Quantum bond vibrations in an acyclic C₁₃H₁₅ skeleton

In a Su–Schrieffer–Heeger model without Coulomb terms, 13 π electrons in all, each of spin ½, move on 13 carbon atoms, bonded along 1–2–3–4–5–6–7–8–9–10, 4–13, 8–11–12. The one-electron matrix h has −t on each of the 12 bonds, and each t is the coordinate of its own untruncated oscillator, with the potential (t − 1)²/κ and the quantum ω. In units of an unstrained bond's hopping, κ = 0.5 and ω = 0.1. Enclose the ground energy E, counted from the free oscillators' zero-point energy.

Bounds are rounded outwards (lower ones down, upper ones up), and both terms of a bond's energy are rounded so as to lower it. The tables' gaps come from the printed numbers.

At t = 1, det(x + h) = x(x − 1)²(x + 1)²(x⁸ − 10x⁶ + 32x⁴ − 33x² + 3). The occupied Hückel levels are −2.089, −1.916, −1.366, −1.000, −1.000, −0.317, 0, the last singly, which before rounding give −15.375. A Lewis structure that doubles 2–3, 4–13, 5–6, 7–8, 9–10, 11–12, at t = 1.5, gives E ≤ −6·2.5 = −15.

At any geometry the electrons' energy is at least −tr|X|, with X = h − μ, and tr|X| ≤ tr(A + XA⁻¹X)/2 for every matrix A > 0. That is quadratic in the t's, so H lies above a set of softened harmonic oscillators. For μ = 0 and a diagonal A, each atom adds −A/2. A bond gains −ct², with c the mean of 1/A on its two atoms, and its ground energy is −c/(1 − κc) + (ω/2)(√(1 − κc) − 1).
A = 1.9, as in McClelland's bound, gives E ≥ −13·0.95 − 12(0.7143 + 0.0071) = −21.0068. Better, take A = 1.4 on the four atoms with one bond, 1.9 on the seven atoms with two bonds and 2.3 on the two atoms with three bonds:
three bonds of type 1–2: c = 165/266, 1 − κc = 367/532, energy −0.8992 − 0.0085
one bond of type 1–3: c = 185/322, 1 − κc = 459/644, energy −0.8062 − 0.0078
three bonds of type 2–2: c = 10/19, 1 − κc = 14/19, energy −0.7143 − 0.0071
five bonds of type 2–3: c = 210/437, 1 − κc = 332/437, energy −0.6326 − 0.0065
So E ≥ −(4·1.4 + 7·1.9 + 2·2.3)/2 − 3·0.9077 − 1·0.814 − 3·0.7214 − 5·0.6391 = −20.6468.

From above, relaxing the bonds to t = 1 + κp, with p the bond order, moves the levels to −2.70, −2.47, −1.83, −1.46, −1.36, −0.53, 0, at an elastic cost of 2.686. From the unrounded levels, that determinant gives E ≤ −18.025, and mixing in states with one phonon and one electron–hole pair gives E ≤ −18.055 (40 ms). The tables give upper minus lower bound relative to the upper bound's gain over Hückel, here 2.680. The choice A = |X|, with μ at the Fermi level, makes the inequality exact at one geometry, but here μ lies on the half-filled level, so |X| is singular. The first two rows are worked above, and the last bound is a separate certificate with a full matrix A.
A | E ≥ | gap
a number | −21.0068 | 110%
by number of bonds | −20.6468 | 97%
optimized (20 ms) | −18.324 | 10%

The optimized A leaves frequencies of 0.27, 0.32, 0.67, 0.71, 0.72, 0.74, 0.77, 0.84, 0.85, 0.85, 0.87, 0.88 times ω. Against the determinant it loses 0.299, 41% of that in the potential's minimum and 59% in zero-point energy, while the phonon admixture gains 0.030. Uncertified:
bonds | relaxed t | mean t in the lower bound
1–2 | 1.40 | 1.40
2–3 | 1.29 | 1.28
3–4 | 1.26 | 1.25
4–5, 8–9, 8–11 | 1.19 | 1.20
4–13 | 1.37 | 1.37
5–6 | 1.41 | 1.40
6–7 | 1.24 | 1.25
7–8 | 1.38 | 1.37
9–10, 11–12 | 1.46 | 1.45

one change | range of relaxed t | E ≥, optimized A | E ≤ | gap
ω = 0.03 | as above | −18.195 | −18.035 | 6.0%
ω = 0.3 | as above | −18.645 | −18.106 | 20%
ω = 0.5 | as above | −18.931 | −18.149 | 28%
ω = 1 | as above | −19.576 | −18.233 | 47%
κ = 0.1 | 1.04 to 1.09 | −15.993 | −15.907 | 16%
κ = 0.2 | 1.08 to 1.18 | −16.578 | −16.441 | 13%
κ = 0.3 | 1.12 to 1.27 | −17.160 | −16.977 | 11%
κ = 1.2 | 1.38 to 2.13 | −22.459 | −21.901 | 8.6%
κ = 1.5 | 1.43 to 2.43 | −24.266 | −23.580 | 8.4%